The transverse-field Ising model on a polyhedron of 8 triangles and 4 quadrilaterals, at Γ = 1

With Pauli matrices on 10 sites, H = C − Γ Σ Xᵢ and C = Σ J ZᵢZⱼ over 20 bonds:
J = 1 on the path 1–2–…–10, 1–4, 1–7, 2–9, 3–5, 3–10, 4–6, 5–10, 6–8, 6–10, 7–9, 8–10
Bound the lowest energy E₀.

Bounds are rounded outwards (lower ones down, upper ones up), and the values g(b) are rounded down before they are summed. Errors come from the printed bounds.

C is least, −12, in 8 configurations, such as {1,3,6,9} down, which frustrates 4–5, 5–10, 7–8, 8–10. So −12 − 10×1 = −22 ≤ E₀ ≤ −12. Give each site half of its bonds' energy, of size at most ½Σ|J|. Xᵢ anticommutes with that, so E₀ ≥ −2×√(1² + 1.5²) − 6×√(1² + 2²) − 2×√(1² + 2.5²) ≥ −22.408. That ignores frustration. Sharing out only 0.35C, and bounding the rest by C's minimum, E₀ ≥ −0.65×12 − 2×√(1² + 0.525²) − 6×√(1² + 0.7²) − 2×√(1² + 0.875²) ≥ −20.041.

No off-diagonal element is positive, so E₀ ≥ min Hψ/ψ over configurations, for any ψ > 0 (Barta). Take ψ = r^(C/2) with r = 0.724. If flipping site i raises C by 2bᵢ, then Hψ/ψ = Σ g(bᵢ) with g(b) = −b/2 − 0.724ᵇ, which is at least −2.699 at b = 5, −2.275 at 4, −1.88 at 3, −1.525 at 2, −1.224 at 1, −1 at 0, −0.882 at −1, −0.908 at −2, −1.136 at −3, −1.64 at −4, −2.527 at −5. The worst configuration at each value of C:
C | configurations | down spins of the worst | Hψ/ψ
−12 | 8 | {1,3,6,9} | g(5) + 2g(4) + 2g(3) + 2g(2) + g(1) + 2g(0) ≥ −17.283
−10 | 4 | {2,4,5,7,8} | 3g(3) + 6g(2) + g(−1) ≥ −15.672
−8 | 16 | {1,3,6,8} | g(4) + 2g(3) + 3g(2) + 2g(1) + g(0) + g(−2) ≥ −14.966
−6 | 76 | {2,4,5,7} | g(4) + 2g(3) + 3g(2) + g(1) + g(0) + g(−2) + g(−3) ≥ −14.878
−4 | 162 | {1,3,6} | g(5) + g(4) + g(3) + g(2) + g(1) + 2g(0) + g(−1) + g(−2) + g(−4) ≥ −15.033
−2 | 204 | {2,4,7} | 2g(4) + 2g(3) + 2g(0) + g(−1) + 2g(−2) + g(−5) ≥ −15.535
0 | 176 | {1,5,6} | 2g(3) + 2g(2) + g(0) + 2g(−1) + 2g(−2) + g(−4) ≥ −13.03
2 | 136 | {1,3,5} | g(3) + 3g(2) + g(1) + g(−1) + g(−2) + g(−3) + 2g(−4) ≥ −13.885
4 | 102 | {4,7} | 2g(4) + g(1) + g(−1) + 4g(−2) + g(−3) + g(−5) ≥ −13.951
6 | 76 | {1,3} | g(4) + g(3) + g(1) + g(0) + 2g(−2) + g(−3) + 2g(−4) + g(−5) ≥ −15.138
8 | 32 | {3,4} | 2g(2) + g(0) + 2g(−1) + 2g(−3) + 3g(−4) ≥ −13.006
10 | 12 | {2,3} | g(2) + g(1) + g(−1) + 3g(−2) + g(−3) + 2g(−4) + g(−5) ≥ −13.298
12 | 14 | {3} | g(4) + g(−1) + 2g(−2) + 2g(−3) + 3g(−4) + g(−5) ≥ −14.692
14 | 4 | {1} | g(3) + g(−1) + 2g(−2) + 4g(−4) + 2g(−5) ≥ −16.192
20 | 2 | {} | 2g(−3) + 6g(−4) + 2g(−5) ≥ −17.166
So Barta's bound is E₀ ≥ −17.283.

The eigenvector certifies −15.49545 ≤ E₀ ≤ −15.49544. It has mean X ≈ 0.50, and weight ≈ 0.73 on the 8 minima of C. Optimized Barta and Rayleigh bounds, with sizes counted after symmetry, and errors from that upper end relative to the 3.49544 that it gains below −12:
  log ψ ∝ C (1 parameter): −17.274 (51%) and −15.062 (12%)
  a weight per bond (7 parameters): −16.667 (34%) and −15.246 (7.1%)
  + ZᵢZⱼ at distance 2 (14 parameters): −15.782 (8.2%) and −15.422 (2.1%)
  + all ZᵢZⱼ (16 parameters): −15.691 (5.6%) and −15.439 (1.6%)
  + any function of each bᵢ (24 parameters, 0.1 s): −15.569 (2.1%) and −15.472 (0.67%)
Minimizing ⟨H⟩ subject only to ⟨O†O⟩ ≥ 0 needs no enumeration. It gives −15.987 (14%; 52 moments) with O spanned by 1 and single Paulis, −15.970 (14%; 129 moments) with bond ZZ too and −15.527 (0.90%; 903 moments, 0.8 s) with all bond strings.

The two simple lower bounds at other fields, each retuned, with wC shared out among the sites and the rest bounded by C's minimum:
Γ | w | anticommutation ≥ | r | Barta ≥ | E₀ ≤
0.25 | 0.1 | −14.02 | 0.54 | −12.92 | −12.59
3 | 1 | −36.16 | 0.8651 | −33.79 | −31.52
10 | 1 | −102.03 | 0.9529 | −101.35 | −100.47